A lower bound from an effective Hamiltonian: one C–C σ bond and one Si–C π bond of the molecule CC(=[SiH2])SN with its C2–Si bond stretched to 2.95 Å

The molecule C₂H₇NSSi (SMILES CC(=[SiH2])SN, with its heavy atoms numbered from the left), with its C2–Si bond stretched from 1.76 to 2.95 Å. Bond lengths in Å: C1–C2 1.50. We keep 4 electrons in 4 localized RHF/6-31G* orbitals, and freeze the other 52. Filled in the mean field: 1 = σ(C1–C2), 2 = π(C2–Si). Empty: 3 = π*(C2–Si), 4 = σ*(C1–C2).
H = Σ h_pq E_pq + ½ Σ (pq|rs) (E_pq E_rs − δ_qr E_ps), where E_pq = a†_p↑ a_q↑ + a†_p↓ a_q↓. It is defined by these rounded integrals, in millihartree, with h_pq = h_qp and (pq|rs) = (qp|rs) = (rs|pq). Any others are small, and are set to zero.
h11 = −1994, h22 = −1053, h33 = −1138, h44 = −1010, h12 = −66, h13 = 13, h14 = 96, h23 = −288, h24 = −2, h34 = −17
(11|11) = 702, (11|22) = 269, (11|33) = 371, (11|44) = 632, (22|22) = 288, (22|33) = 305, (22|44) = 262, (33|33) = 375, (33|44) = 363, (44|44) = 624
(12|12) = 14, (13|13) = 23, (14|14) = 148, (23|23) = 121, (24|24) = 8, (34|34) = 21
(11|12) = 20, (11|13) = −8, (11|14) = −16, (11|23) = 145, (11|24) = 5, (11|34) = −9, (22|12) = 4, (22|13) = 1, (22|14) = −44, (22|23) = 14, (22|24) = −4, (22|34) = −2, (33|12) = 5, (33|13) = −3, (33|14) = −77, (33|23) = 83, (33|24) = −1, (33|34) = −3, (44|12) = 18, (44|13) = −9, (44|14) = 3, (44|23) = 140, (44|24) = 6, (44|34) = −10
(12|13) = 15, (12|14) = 3, (12|23) = 7, (12|24) = −8, (12|34) = −15, (13|14) = 1, (13|23) = −1, (13|24) = −12, (13|34) = −20, (14|23) = −42, (14|24) = 4, (14|34) = −4, (23|24) = 1, (23|34) = −7, (24|34) = 12

The aim is a lower bound on the lowest singlet level from a small matrix. The search is for the few configurations that have to be treated exactly. The exact low levels and their states were computed first, by diagonalization. No proof relies on them, but they were used to pose the problem, and help to choose where to start, which bounds to try or keep and when to stop. A ket such as |2ud0⟩ is the normalized, spin-adapted configuration with those occupations n1, n2, …, where u and d are single electrons that raise and lower the running spin by ½ (Condon–Shortley phases, creators in orbital order). Numbers are shown rounded, so 0.00 need not be exactly zero, and bounds are rounded outwards. Any number whose inputs aren't all shown comes from unrounded values, and a list of the lowest or largest may stop within a tie.

Setting up
E₁ ≤ E₂ ≤ … are the levels of H on the 20 singlet configurations of 4 electrons.
Measure energies from ⟨2200|H|2200⟩ = 2h11 + 2h22 + (11|11) + (22|22) + 4(11|22) − 2(12|12) = −2·1994 − 2·1053 + 702 + 288 + 4·269 − 2·14 = −4056. The mean field of |2200⟩, F_pq = h_pq + Σ_r n_r [(pq|rr) − ½(pr|rq)], has F11 = −768, F22 = −241, F33 = 70, F44 = 622, F12 = −42 and F34 = −41, with the rest at most 1 in size.
The lowest diagonal energies:
  |2200⟩ at 0
  ⟨2ud0|H|2ud0⟩ = F33 − F22 − (22|33) + 2(23|23) = 70 + 241 − 305 + 2·121 = 248 (π → π*)
  ⟨2020|H|2020⟩ = 2F33 − 2F22 + (22|22) + (33|33) − 4(22|33) + 2(23|23) = 2·70 + 2·241 + 288 + 375 − 4·305 + 2·121 = 307 (π² → π*²)
  |u2d0⟩ at 513

Round 1
Gershgorin's theorem, with positive weights w, comes from a square (w_g c_f ± w_f c_g)² in the amplitudes of each two coupled configurations. Outside a chosen model space, it puts H above the diagonal matrix G_f = H_ff − R_f/w_f, with R_f = Σ |H_fg| w_g over the others outside. If the model space has m configurations, then by min-max level m + 1 is at least the lowest row G_f.
Take |2200⟩ as the model space. To reach a target t, start at w = 1 and keep raising each weight to the first whole number above R_f/(H_ff − t).
Take the target t = 60, the best for the fold below of ten that were tried, each raised by bisection as far as limited weights allow. Two rows fall short, needing 582/188 = 3.1 for |2ud0⟩ and 577/247 = 2.3 for |2020⟩. The weights settle at 8 for |2ud0⟩; 7 for |2020⟩; 2 for |u2d0⟩, |ud20⟩, |2u0d⟩, |20ud⟩, |udud⟩, |u20d⟩, |uudd⟩ and |u02d⟩; 1 elsewhere. For example:
  |2ud0⟩: 248 − (99·7 to |2020⟩ + 148 to |0ud2⟩ + 619 to 14 others)/8 = 65.5
Solving numerically puts the best energy e for the fold below near −105. For comparison, first take e = 0.
Let i and j run over a model space, and on the span of the other configurations let H be at least a diagonal matrix with entries b_f > e. Completing the square in their amplitudes folds them into the effective Hamiltonian M_ij = H_ij − Σ_f H_if H_fj/(b_f − e) (Löwdin's partitioning). As H − e has no more negative eigenvalues than M − e, and M falls as e rises, level k is at least the lesser of e and M's k-th eigenvalue.
Fold into |2200⟩, with b_f = G_f and e = 0. The largest terms:
  |2020⟩: coupling 121; H_ff = 307, b_f − e = 85
  |uudd⟩: coupling −52; H_ff = 1178, b_f − e = 419
  |udud⟩: coupling 54; H_ff = 948, b_f − e = 286
  |0202⟩: coupling 148; H_ff = 1874, b_f − e = 1359
Then:
  M11 = 0 − 121²/85 − 148²/1359 − 54²/286 − … = −206.6
So E₁ ≥ −206.6. As e falls from 0, M rises at the rate Σ H_1f²/(b_f − e)² = 2.1 at first, so the two meet below −207/3.10 = −66, rounded up.
Fold into |2200⟩, with b_f = G_f and e = −105. The largest terms:
  |2020⟩: coupling 121; H_ff = 307, b_f − e = 190
  |uudd⟩: coupling −52; H_ff = 1178, b_f − e = 524
  |udud⟩: coupling 54; H_ff = 948, b_f − e = 391
  |0202⟩: coupling 148; H_ff = 1874, b_f − e = 1464
Then:
  M11 = 0 − 121²/190 − 148²/1464 − 54²/391 − … = −105.6
So E₁ ≥ −105.6.
A configuration with the coupling v to M's eigenvector costs the bound v²/(b_f − e), against a second-order estimate of v²/(H_ff − e). Moving it into the model space should save about the difference, but moving in a low configuration may instead raise every b_f.
Candidates:
  |2ud0⟩: H_ff = 248, v = 1.4, cost 0.012, estimate 0.006
  |2020⟩: H_ff = 307, v = 121, cost 77, estimate 36
  |udud⟩: H_ff = 948, v = 54, cost 7.4, estimate 2.8
  |0202⟩: H_ff = 1874, v = 148, cost 15, estimate 11
Moving in each pair, with a new scan of the targets for each:
  |2ud0⟩ and |2020⟩, with t = 350: E₁ ≥ −67.6
  |2ud0⟩ and |udud⟩, with t = 220: E₁ ≥ −77.5
  |2ud0⟩ and |0202⟩, with t = 0.3 H_ff + 120: E₁ ≥ −80.5
  |2020⟩ and |udud⟩, with t = 90: E₁ ≥ −69.8
  |2020⟩ and |0202⟩, with t = 160: E₁ ≥ −68.0
  |udud⟩ and |0202⟩, with t = 0.2 H_ff + 40: E₁ ≥ −94.1

Round 2
Take |2200⟩, |2ud0⟩ and |2020⟩ as the model space.
Take the target t = 350. Four rows fall short, the worst needing 276/163 = 1.7 for |u2d0⟩, 394/249 = 1.6 for |ud20⟩ and 349/267 = 1.3 for |2u0d⟩. The weights settle at 3 for |u2d0⟩, |ud20⟩ and |2u0d⟩; 2 for |20ud⟩ and |udud⟩; 1 elsewhere. For example:
  |2u0d⟩: 617 − (139·2 to |20ud⟩ + 20·3 to |ud20⟩ + 223 to 12 others)/3 = 430
Fold into |2200⟩, |2ud0⟩ and |2020⟩, with b_f = G_f and e = −67.6. The largest terms:
  |uudd⟩: couplings −52, −26, −73; H_ff = 1178, b_f − e = 516
  |u02d⟩: couplings 0, −72, −76; H_ff = 1355, b_f − e = 834
  |0202⟩: couplings 148, 0, 0; H_ff = 1874, b_f − e = 1516
  |0ud2⟩: couplings 0, 148, 0; H_ff = 2116, b_f − e = 1759
  |0022⟩: couplings 0, 0, 148; H_ff = 2169, b_f − e = 1745
Then:
  M11 = 0 − 148²/1516 − 52²/516 − 54²/619 − … = −25.0
  M22 = 248 − 148²/1759 − 69²/622 − 72²/834 − … = 212.1
  M33 = 307 − 148²/1745 − 73²/516 − 76²/834 − … = 264.9
  M23 = 99.0 − 72·76/834 − 26·73/516 + 11·49/450 + … = 89.2
  M13 = 121 − 52·73/516 − 54·12/619 − 23·14/966 + … = 112.5
M's lower triangle:
  |2200⟩: −25.0
  |2ud0⟩: −3.4, 212.1
  |2020⟩: 112.5, 89.2, 264.9
Its eigenvalues are −67.5, 166.1 and 353.4. So E₁ ≥ −67.6.
The eigenvector for E₁ is (0.93, 0.12, −0.35). Candidates:
  |u2d0⟩: H_ff = 513, v = 7.7, cost 0.14, estimate 0.10
  |ud20⟩: H_ff = 599, v = 19.9, cost 0.88, estimate 0.59
  |uudd⟩: H_ff = 1178, v = −26.2, cost 1.3, estimate 0.55
  |udud⟩: H_ff = 948, v = 50, cost 4.0, estimate 2.5
  |0202⟩: H_ff = 1874, v = 138, cost 12, estimate 9.8
Moving in each pair, with a new scan of the targets for each, but keeping equal weights where they do nearly as well:
  |u2d0⟩ and |ud20⟩, with t = 450: E₁ ≥ −66.67
  |u2d0⟩ and |uudd⟩, with t = 430: E₁ ≥ −64.66
  |u2d0⟩ and |udud⟩, with equal weights: E₁ ≥ −64.87
  |u2d0⟩ and |0202⟩, with t = 440: E₁ ≥ −64.15
  |ud20⟩ and |uudd⟩, with equal weights: E₁ ≥ −65.04
  |ud20⟩ and |udud⟩, with equal weights: E₁ ≥ −64.51
  |ud20⟩ and |0202⟩, with t = 430: E₁ ≥ −64.01
  |uudd⟩ and |udud⟩, with t = 360: E₁ ≥ −64.29
  |uudd⟩ and |0202⟩, with t = 0.8 H_ff − 130: E₁ ≥ −63.75
  |udud⟩ and |0202⟩, with t = 360: E₁ ≥ −62.92

Round 3
Take |2200⟩, |2ud0⟩, |2020⟩, |udud⟩ and |0202⟩ as the model space.
Take the target t = 360. Three rows fall short, needing 260/153 = 1.7 for |u2d0⟩, 349/239 = 1.5 for |ud20⟩ and 330/257 = 1.3 for |2u0d⟩. The weights settle at 3 for |u2d0⟩, |ud20⟩ and |2u0d⟩; 2 for |20ud⟩; 1 elsewhere. For example:
  |2u0d⟩: 617 − (139·2 to |20ud⟩ + 20·3 to |ud20⟩ + 189 to 10 others)/3 = 441
Fold into |2200⟩, |2ud0⟩, |2020⟩, |udud⟩ and |0202⟩, with b_f = G_f and e = −62.92. The largest terms:
  |u20d⟩: couplings 0, −69, 0, 4.9, 27; H_ff = 1054, b_f − e = 654
  |ud20⟩: couplings 1.4, 11, −49, −45, 0; H_ff = 599, b_f − e = 476
  |uudd⟩: couplings −52, −26, −73, −206, −73; H_ff = 1178, b_f − e = 997
  |u02d⟩: couplings 0, −72, −76, −50, 0; H_ff = 1355, b_f − e = 930
  |0ud2⟩: couplings 0, 148, 0, −7.1, −8.5; H_ff = 2116, b_f − e = 1776
  |0022⟩: couplings 0, 0, 148, 54, 121; H_ff = 2169, b_f − e = 1969
Then:
  M11 = 0 − 52²/997 − 23²/1018 − 8²/1355 − … = −3.32
  M22 = 248 − 148²/1776 − 69²/654 − 72²/930 − … = 215.63
  M33 = 307 − 148²/1969 − 76²/930 − 55²/571 − … = 272.84
  M44 = 948 − 206²/997 − 45²/476 − 57²/1021 − … = 887.08
  M34 = 12 − 73·206/997 − 49·45/476 − 76·50/930 + … = −18.09
M's lower triangle:
  |2200⟩: −3.32
  |2ud0⟩: 0.56, 215.63
  |2020⟩: 117.08, 92.19, 272.84
  |udud⟩: 43.74, 24.64, −18.09, 887.08
  |0202⟩: 143.50, 2.14, −15.21, −10.22, 1855.59
Its eigenvalues are −62.92, 167.93, 365.88, 890.25 and 1866.68. So E₁ ≥ −62.92.

A trial state for E₁
Let ψ be the normalized lowest state in a trial space of selected configurations, with the mean μ (an upper bound), the residual r = (H − μ)ψ and the variance σ² = |r|². Select |2200⟩, |2ud0⟩, |2020⟩, |udud⟩ and |0202⟩. Then μ = −57.75 and σ² = 5880. Here ψ = 0.93|2200⟩ − 0.34|2020⟩ + 0.11|2ud0⟩ − 0.07|0202⟩ − 0.05|udud⟩.
The largest |r| are 61 on |0022⟩, 21 on |ud20⟩ and 21 on |20ud⟩. Add all above 20, and then any whose new residuals are above it, which takes the trial space from five to 10 configurations. Then μ = −61.28 and σ² = 630.

Result
So E₁ lies in [−62.92, −61.2], a window of 1.72. Diagonalization gives E₁ = −61.803 and E₂ = 171 (computed).

A second case: one Si=C bond of the molecule CC(=[SiH2])SN with its C2–Si bond stretched to 3.50 Å

The molecule C₂H₇NSSi (SMILES CC(=[SiH2])SN, with its heavy atoms numbered from the left), with its C2–Si bond stretched from 1.76 to 3.50 Å. We keep 4 electrons in 4 atom-centred combinations of RHF/6-31G* orbitals, and freeze the other 52. They are 1 = sp(C2→Si), 2 = sp(Si→C2), 3 = p(C2), 4 = p(Si).
Now H has these integrals:
h11 = −1431, h22 = −1059, h33 = −1213, h44 = −853, h12 = −110, h13 = 3, h14 = 1, h23 = −5, h24 = 25, h34 = −14
(11|11) = 640, (11|22) = 237, (11|33) = 512, (11|44) = 179, (22|22) = 352, (22|33) = 208, (22|44) = 291, (33|33) = 559, (33|44) = 158, (44|44) = 329
(12|12) = 5, (13|13) = 61, (14|14) = 2, (23|23) = 5, (24|24) = 24, (34|34) = 2
(11|12) = −4, (11|13) = −2, (11|14) = 2, (11|23) = −1, (11|24) = −6, (11|34) = −14, (22|12) = 4, (22|13) = −2, (22|14) = 1, (22|24) = −9, (22|34) = −6, (33|12) = −4, (33|13) = 1, (33|14) = 1, (33|23) = 1, (33|24) = −3, (33|34) = −16, (44|13) = −4, (44|14) = −2, (44|24) = −12, (44|34) = −6
(12|13) = −1, (12|24) = −1, (12|34) = 1, (13|14) = −2, (13|23) = 9, (13|24) = 4, (14|24) = 2, (23|24) = 1

The aim is a lower bound on the lowest singlet level from a small matrix. The search is for the few configurations that have to be treated exactly. Again the exact levels and states were used to pose the problem, and help to choose where to start, which bounds to try or keep and when to stop.

Setting up
E₁ ≤ E₂ ≤ … are the levels of H on the 20 singlet configurations of 4 electrons.
Measure energies from ⟨udud|H|udud⟩ = −3010. The mean field of |udud⟩ has F11 = −217, F22 = −164, F33 = −89.5, F44 = −74.5, F12 = −119.5 and F34 = −44.5, with the rest at most 5.5 in size.
The lowest diagonal energies:
  |2200⟩ at −40, |udud⟩ at 0, |2u0d⟩ at 16, |u2d0⟩ at 53

Round 1
Take |udud⟩ as the model space. Equal weights give:
  |2200⟩: −40 − (61 to |0220⟩ + 24 to |2002⟩ + 13 to |ud20⟩ + 48 to 10 others) = −186
  |2u0d⟩: 16 − (114 to |u20d⟩ + 61 to |0u2d⟩ + 45 to |2ud0⟩ + 50.2 to 10 others) = −254.2
  |2002⟩: 123 − (164 to |ud02⟩ + 65 to |20ud⟩ + 61 to |0022⟩ + 52 to 8 others) = −219
The other 16 rows are at least −186. So E₂ ≥ −255. Ten targets for unequal weights were also tried in the fold below, but gain little or nothing.
Fold into |udud⟩, with b_f = G_f and e = −258. This e is a round value near the best one, which was found numerically. The largest terms:
  |20ud⟩: coupling −175; H_ff = 201, b_f − e = 271
  |ud20⟩: coupling −70; H_ff = 269, b_f − e = 124
  |uudd⟩: coupling 68; H_ff = 78, b_f − e = 241
  |02ud⟩: coupling −163; H_ff = 307, b_f − e = 419
Then:
  M11 = 0 − 175²/271 − 163²/419 − 70²/124 − … = −255.2
So E₁ ≥ −258.
Candidates:
  |2u0d⟩: H_ff = 16, v = 3.54, cost 3.3, estimate 0.046
  |20ud⟩: H_ff = 201, v = −174.7, cost 113, estimate 66
  |u2d0⟩: H_ff = 53, v = −4.95, cost 0.34, estimate 0.079
  |ud20⟩: H_ff = 269, v = −70, cost 40, estimate 9.3
Moving in each one, with a new scan of the targets for each, but keeping equal weights where they do nearly as well:
  |2u0d⟩, with equal weights: E₁ ≥ −254
  |20ud⟩, with t = −160: E₁ ≥ −232
  |u2d0⟩, with equal weights: E₁ ≥ −255
  |ud20⟩, with equal weights: E₁ ≥ −255

Round 2
Take |udud⟩ and |20ud⟩ as the model space.
Take the target t = −160. Three rows fall short, needing 144/120 = 1.2 for |2200⟩, 264/176 = 1.5 for |2u0d⟩ and 238/213 = 1.1 for |u2d0⟩. The weights settle at 3 for |2200⟩, |2u0d⟩ and |u2d0⟩; 2 for |2002⟩, |2ud0⟩, |u20d⟩, |0220⟩, |ud20⟩, |0u2d⟩ and |ud02⟩; 1 elsewhere. For example:
  |2200⟩: −40 − (61·2 to |0220⟩ + 24·2 to |2002⟩ + 112 to 10 others)/3 = −134
Fold into |udud⟩ and |20ud⟩, with b_f = G_f and e = −232. The largest terms:
  |2002⟩: couplings −2, −65; H_ff = 123, b_f − e = 108
  |ud20⟩: couplings −70, −2; H_ff = 269, b_f − e = 195
  |uudd⟩: couplings 68, −8.6; H_ff = 78, b_f − e = 143
  |ud02⟩: couplings −56, 2; H_ff = 299, b_f − e = 260
  |02ud⟩: couplings −163, 5; H_ff = 307, b_f − e = 306
Then:
  M11 = 0 − 163²/306 − 68²/143 − 70²/195 − … = −157.2
  M22 = 201 − 65²/108 − 79²/656 − 10²/100 − … = 150.2
  M12 = −174.7 + 68·8.6/143 + 163·5/306 − 2·65/108 + … = −168.4
M's lower triangle:
  |udud⟩: −157.24
  |20ud⟩: −168.39, 150.16
Its eigenvalues are −231.5 and 224.4. So E₁ ≥ −232.
The eigenvector for E₁ is (0.91, 0.40). Candidates:
  |2u0d⟩: H_ff = 16, v = 0.81, cost 0.009, estimate 0.003
  |u2d0⟩: H_ff = 53, v = −4.12, cost 0.12, estimate 0.060
  |ud20⟩: H_ff = 269, v = −65, cost 22, estimate 8.4
  |uudd⟩: H_ff = 78, v = 58, cost 24, estimate 11
  |02ud⟩: H_ff = 307, v = −147, cost 71, estimate 40
Moving in each pair, with a new scan of the targets for each, but keeping equal weights where they do nearly as well:
  |2u0d⟩ and |u2d0⟩, with t = −130: E₁ ≥ −222.5
  |2u0d⟩ and |ud20⟩, with equal weights: E₁ ≥ −215.9
  |2u0d⟩ and |uudd⟩, with t = −130: E₁ ≥ −219.1
  |2u0d⟩ and |02ud⟩, with t = −130: E₁ ≥ −210.5
  |u2d0⟩ and |ud20⟩, with t = −120: E₁ ≥ −211.2
  |u2d0⟩ and |uudd⟩, with t = −130: E₁ ≥ −217.9
  |u2d0⟩ and |02ud⟩, with t = −130: E₁ ≥ −208.7
  |ud20⟩ and |uudd⟩, with t = −160: E₁ ≥ −207.2
  |ud20⟩ and |02ud⟩, with t = −160: E₁ ≥ −209.1
  |uudd⟩ and |02ud⟩, with t = 0.6 H_ff − 170: E₁ ≥ −199.9

Round 3
Take |udud⟩, |20ud⟩, |uudd⟩ and |02ud⟩ as the model space.
Take the target t = 0.6 H_ff − 170. Seven rows fall short, the worst needing 257/176 = 1.5 for |2u0d⟩, 270/219 = 1.2 for |2002⟩ and 396/278 = 1.4 for |ud20⟩. The weights settle at 18 for |2u0d⟩; 15 for |u2d0⟩; 14 for |0220⟩ and |ud20⟩; 13 for |2ud0⟩ and |u20d⟩; 11 for |2200⟩; 3 to 10 for 9 more. For example:
  |2u0d⟩: 16 − (114·13 to |u20d⟩ + 61·10 to |0u2d⟩ + 916 to 8 others)/18 = −151
Fold into |udud⟩, |20ud⟩, |uudd⟩ and |02ud⟩, with b_f = 0.6 H_ff − 170 and e = −199.9. The largest terms:
  |2200⟩: couplings −4, 1.4, −6.9, −2.8; H_ff = −40, b_f − e = 5.9
  |2020⟩: couplings 2, −79, 0, 0; H_ff = 847, b_f − e = 538
  |2002⟩: couplings −2, −65, −6.9, 0; H_ff = 123, b_f − e = 104
  |ud20⟩: couplings −70, −2, 3.7, 2; H_ff = 269, b_f − e = 191
  |ud02⟩: couplings −56, 2, −3.7, −2; H_ff = 299, b_f − e = 209
  |0220⟩: couplings −2, 0, −6.9, −61; H_ff = 199, b_f − e = 149
Then:
  M11 = 0 − 70²/191 − 56²/209 − 4²/5.9 − … = −44.5
  M22 = 201 − 65²/104 − 79²/538 − 6²/39.5 − … = 146.4
  M33 = 78 − 6.9²/5.9 − 8.6²/62 − 6.1²/39.5 − … = 65.6
  M44 = 307 − 61²/149 − 47²/620 − 2.8²/5.9 − … = 276.6
  M34 = 8.6 − 6.9·2.8/5.9 − 6.9·61/149 + 8.6·5/62 + … = 2.6
M's lower triangle:
  |udud⟩: −44.5
  |20ud⟩: −173.9, 146.36
  |uudd⟩: 62.0, −10.55, 65.6
  |02ud⟩: −165.3, 5.8, 2.6, 276.6
Its eigenvalues are −199.8, 67.0, 197.4 and 379.4. So E₁ ≥ −199.9.
The eigenvector for E₁ is (0.84, 0.41, −0.18, 0.29). Candidates:
  |2u0d⟩: H_ff = 16, v = −0.33, cost 0.003, estimate 0.001
  |2002⟩: H_ff = 123, v = −27, cost 7.2, estimate 2.3
  |u2d0⟩: H_ff = 53, v = −0.74, cost 0.009, estimate 0.002
  |ud20⟩: H_ff = 269, v = −60, cost 19, estimate 7.7
  |ud02⟩: H_ff = 299, v = −46.2, cost 10, estimate 4.3
Moving in each pair, with a new scan of the targets for each, but keeping equal weights where they do nearly as well:
  |2u0d⟩ and |2002⟩, with t = −110: E₁ ≥ −202.9
  |2u0d⟩ and |u2d0⟩, with t = 0.6 H_ff − 160: E₁ ≥ −198.6
  |2u0d⟩ and |ud20⟩, with equal weights: E₁ ≥ −205.0
  |2u0d⟩ and |ud02⟩, with t = −120: E₁ ≥ −204.3
  |2002⟩ and |u2d0⟩, with t = −120: E₁ ≥ −202.9
  |2002⟩ and |ud20⟩, with t = −150: E₁ ≥ −202.2
  |2002⟩ and |ud02⟩, with t = −120: E₁ ≥ −195.4
  |u2d0⟩ and |ud20⟩, with t = −120: E₁ ≥ −199.5
  |u2d0⟩ and |ud02⟩, with t = −120: E₁ ≥ −204.2
  |ud20⟩ and |ud02⟩, with t = −150: E₁ ≥ −202.5

Round 4
Take |udud⟩, |20ud⟩, |uudd⟩, |02ud⟩, |2002⟩ and |ud02⟩ as the model space.
Take the target t = −120. Four rows fall short, the worst needing 107.6/80 = 1.3 for |2200⟩, 252/136 = 1.9 for |2u0d⟩ and 224/173 = 1.3 for |u2d0⟩. The weights settle at 5 for |2200⟩ and |2u0d⟩; 4 for |u2d0⟩; 3 for |2ud0⟩, |u20d⟩, |0220⟩ and |ud20⟩; 2 for |0u2d⟩; 1 elsewhere. For example:
  |2200⟩: −40 − (61·3 to |0220⟩ + 13·3 to |ud20⟩ + 103 to 6 others)/5 = −105
Fold into |udud⟩, |20ud⟩, |uudd⟩, |02ud⟩, |2002⟩ and |ud02⟩, with b_f = G_f and e = −195.4. The largest terms:
  |2200⟩: couplings −4, 1.4, −6.9, −2.8, 24, −2.8; H_ff = −40, b_f − e = 91
  |2ud0⟩: couplings −4.9, 10, 6.1, 0, 0, 0; H_ff = 161, b_f − e = 82
  |2020⟩: couplings 2, −79, 0, 0, 2, 0; H_ff = 847, b_f − e = 416
  |ud20⟩: couplings −70, −2, 3.7, 2, 0, 2; H_ff = 269, b_f − e = 196
  |0220⟩: couplings −2, 0, −6.9, −61, 0, 0; H_ff = 199, b_f − e = 97
  |0202⟩: couplings 2, 0, 0, −47, 5, −153; H_ff = 983, b_f − e = 1142
  |0022⟩: couplings −4, 2.8, −6.9, −1.4, 61, 13; H_ff = 394, b_f − e = 469
Then:
  M11 = 0 − 70²/196 − 4.9²/82 − 4.9²/90 − … = −26.4
  M22 = 201 − 79²/416 − 10²/82 − 6²/77 − … = 184.1
  M33 = 78 − 8.6²/90 − 7.3²/91 − 6.9²/91 − … = 73.9
  M44 = 307 − 61²/97 − 47²/1142 − 5²/90 − … = 266.2
  M46 = −2 − 47·153/1142 + 5·2/91 − 2.8·2.8/91 + … = −8.1
M's lower triangle:
  |udud⟩: −26.35
  |20ud⟩: −174.1, 184.1
  |uudd⟩: 68.3, −8.55, 73.9
  |02ud⟩: −163.56, 5.09, 3.9, 266.23
  |2002⟩: −0.8, −65.5, −4.6, 1.3, 107.7
  |ud02⟩: −55.0, 1.55, −3.5, −8.1, −164.9, 277.3
Its lowest eigenvalues are −195.3, 4.9, 85.8, 215.2 and 352.4. So E₁ ≥ −195.4.
The eigenvector for E₁ is (0.82, 0.40, −0.19, 0.29, 0.17, 0.16). Candidates:
  |2u0d⟩: H_ff = 16, v = −0.77, cost 0.008, estimate 0.003
  |2020⟩: H_ff = 847, v = −29.4, cost 2.1, estimate 0.83
  |u2d0⟩: H_ff = 53, v = −0.54, cost 0.003, estimate 0.001
  |ud20⟩: H_ff = 269, v = −58, cost 17, estimate 7.2
  |0220⟩: H_ff = 199, v = −17.9, cost 3.3, estimate 0.81
Moving in each pair, with a new scan of the targets for each, but keeping equal weights where they do nearly as well:
  |2u0d⟩ and |2020⟩, with equal weights: E₁ ≥ −194.00
  |2u0d⟩ and |u2d0⟩, with t = 0.6 H_ff − 150: E₁ ≥ −195.32
  |2u0d⟩ and |ud20⟩, with equal weights: E₁ ≥ −191.91
  |2u0d⟩ and |0220⟩, with equal weights: E₁ ≥ −201.15
  |2020⟩ and |u2d0⟩, with t = −120: E₁ ≥ −193.88
  |2020⟩ and |ud20⟩, with t = −150: E₁ ≥ −195.96
  |2020⟩ and |0220⟩, with t = −150: E₁ ≥ −192.88
  |u2d0⟩ and |ud20⟩, with t = −110: E₁ ≥ −195.27
  |u2d0⟩ and |0220⟩, with t = −110: E₁ ≥ −200.96
  |ud20⟩ and |0220⟩, with t = −120: E₁ ≥ −190.17

Round 5
Take |udud⟩, |20ud⟩, |uudd⟩, |02ud⟩, |2002⟩, |ud02⟩, |ud20⟩ and |0220⟩ as the model space.
Take the target t = −120. Two rows fall short, needing 252/136 = 1.9 for |2u0d⟩ and 221/173 = 1.3 for |u2d0⟩. The weights settle at 5 for |2u0d⟩; 4 for |u2d0⟩; 3 for |2ud0⟩ and |u20d⟩; 2 for |2200⟩ and |0u2d⟩; 1 elsewhere. For example:
  |2u0d⟩: 16 − (114·3 to |u20d⟩ + 45·3 to |2ud0⟩ + 180 to 6 others)/5 = −115
Fold into |udud⟩, |20ud⟩, |uudd⟩, |02ud⟩, |2002⟩, |ud02⟩, |ud20⟩ and |0220⟩, with b_f = G_f and e = −190.17. The largest terms:
  |2200⟩: couplings −4, 1.4, −6.9, −2.8, 24, −2.8, −13, 61; H_ff = −40, b_f − e = 99
  |2ud0⟩: couplings −4.9, 10, 6.1, 0, 0, 0, 0, 1.4; H_ff = 161, b_f − e = 87
  |2020⟩: couplings 2, −79, 0, 0, 2, 0, −185, 5; H_ff = 847, b_f − e = 997
  |u2d0⟩: couplings −4.9, 1, −8.6, 5, 0, 0, 3, 0; H_ff = 53, b_f − e = 90
  |u02d⟩: couplings 4.2, 2, −4.9, 0, 0, 0, 13, −1.4; H_ff = 317, b_f − e = 126
  |u0d2⟩: couplings −2.8, −2, −4.9, 1, −9.9, −7, 0, 0; H_ff = 232, b_f − e = 105
  |0202⟩: couplings 2, 0, 0, −47, 5, −153, 0, 2; H_ff = 983, b_f − e = 1149
  |0022⟩: couplings −4, 2.8, −6.9, −1.4, 61, 13, 2.8, 24; H_ff = 394, b_f − e = 545
Then:
  M11 = 0 − 4.9²/87 − 4.9²/90 − 3.5²/75 − … = −1.23
  M22 = 201 − 79²/997 − 10²/87 − 6²/75 − … = 192.96
  M33 = 78 − 8.6²/90 − 7.3²/94 − 6.1²/75 − … = 74.64
  M44 = 307 − 47²/1149 − 5²/90 − 5²/94 − … = 304.36
  M58 = 0 − 24·61/99 − 61·24/545 − 2·5/997 + … = −17.56
M's lower triangle:
  |udud⟩: −1.23
  |20ud⟩: −173.64, 192.96
  |uudd⟩: 67.04, −8.58, 74.64
  |02ud⟩: −163.01, 5.07, 8.36, 304.36
  |2002⟩: −0.97, −65.63, −4.93, 1.20, 109.31
  |ud02⟩: −55.68, 1.52, −3.51, −8.04, −164.76, 277.46
  |ud20⟩: −70.43, −16.81, 3.57, 1.41, 3.15, 1.57, 231.42
  |0220⟩: 0.66, −0.82, −2.68, −59.23, −17.56, 1.46, −165.35, 159.04
Its lowest eigenvalues are −190.16, 6.09, 33.46, 90.62 and 232.03. So E₁ ≥ −190.17.

A trial state for E₁
Select |udud⟩, |20ud⟩, |uudd⟩, |02ud⟩, |2002⟩, |ud02⟩, |ud20⟩ and |0220⟩. Then μ = −183.4 and σ² = 4990. Here ψ = 0.80|udud⟩ + 0.38|20ud⟩ + 0.28|02ud⟩ − 0.20|uudd⟩ + 0.17|ud20⟩ + 0.16|2002⟩ + 0.14|ud02⟩ + ….
The largest |r| are 60 on |2020⟩, 33 on |0202⟩ and 14 on |0022⟩. Add all above 30, which takes the trial space from eight to 10 configurations. Then μ = −188.1 and σ² = 385.

Result
So E₁ lies in [−190.17, −188.1], a window of 2.07. Diagonalization gives E₁ = −189.298 and E₂ = −91 (computed).